A Landau-level droplet of six spin-polarized fermions at L = 47 with V₁ and V₃ repulsion: bounds from smaller clusters

Six spin-polarized fermions in the plane are restricted to one Landau level, with orbitals of angular momentum 0, 1, 2, … and total angular momentum L = 47, which leaves 1,540 states. A pair of relative angular momentum m (odd) has the energy V_m = 1 at m = 1, 0.5 at m = 3 and 0 beyond. Bound the least interaction energy E.

Bounds are rounded outwards (lower ones down, upper ones up). Gaps come from the printed numbers.

The energy is Σ V_m n_m, where n_m ≥ 0 is the mean number of pairs with that m, so conditions on the n_m bound it from below. The m of the 15 pairs sum to 6/2 times the part of L that isn't in the centre of mass, so Σ m n_m ≤ 6·47/2 = 141, a mean m ≤ 47/5. That allows n₅ = 15, so it gives only E ≥ 0.

The guiding-centre structure factor at wave number √x is a mean square. Averaged over directions, that says S(x) = 3 exp(x/2) + Σ n_m L_m(x) ≥ 0, with Laguerre's L_m. With the first term rounded up, that optimum has S(0.7) ≈ 4.26 + 15·(−0.573) ≈ −4.3. Imposing it at 19 points up to x = 5 moves the optimum to n₅ ≈ 8.86, n₇ ≈ 1.96 and n₁₉ ≈ 4.18, and gains nothing.

Clusters give another bound. Let e_k(M) be the least energy of k particles with angular momentum M. Any k of the six have the same energy per pair as the whole, and a mean internal M ≤ 47(k − 1)/5, so the lower convex hull of e_k over all M ≤ 47 bounds that energy. Only M near the mean are listed, but the hull also takes in the others, bounded by diagonalization or by the hull for k − 1.
k = 3, mean M ≤ 94/5: the bound on e₃(15) is already 0, so there is no gain.
k = 4, mean M ≤ 141/5: for M = 24 to 33, e₄ ≥ 0.3893, 0.3893, 0.1125, 0.1125, 0.1092, 0.1092, 0, 0, 0, 0. The hull rests on M = 26 and 30, so E ≥ (15/6)·[(9/20)·0.1125 + (11/20)·0] ≥ 0.12.
k = 5, mean M ≤ 188/5: for M = 33 to 42, e₅ ≥ 1.1247, 0.9767, 0.7646, 0.7646, 0.6224, 0.6224, 0.6135, 0.3434, 0.3434, 0.295. The hull rests on M = 35 and 40, so E ≥ (15/10)·[(12/25)·0.7646 + (13/25)·0.3434] ≥ 0.81.

From above, the best single configuration, in the orbitals 0, 1, 10, 11, 12, 13, has n₁, n₃, …, n₁₅ ≈ 1.47, 2.08, 2.71, 2.20, 1.96, 0.84, 0.45, 0.44 and, from all its unrounded n_m, E ≤ 2.51. Diagonalization gives 0.56, 1.88, 4.26, 2.17, 0.98, 0.76, 0.81, 0.96 and E ≤ 1.51, with two units of L in the centre of mass.
bound | largest matrix | E ≥ | gap/1.51 | time
pairs | 1 | 0.00 | 100% | –
pairs and S(x) | 1 | 0.00 | 100% | 10 ms
k = 3 | 44 | 0.00 | 100% | 20 ms
k = 4 | 225 | 0.12 | 92% | 70 ms
k = 5 | 1342 | 0.81 | 46% | 2 s

For L = 44 to 49, the best of these methods, rerun at each L (reaching k = 5, 5, 5, 5, 5 and 4, with clusters capped at 1,600 states), put E in [1.12, 1.91], [1.02, 1.51], [0.91, 1.51], [0.81, 1.51], [0.71, 1.38], [0.04, 1.36].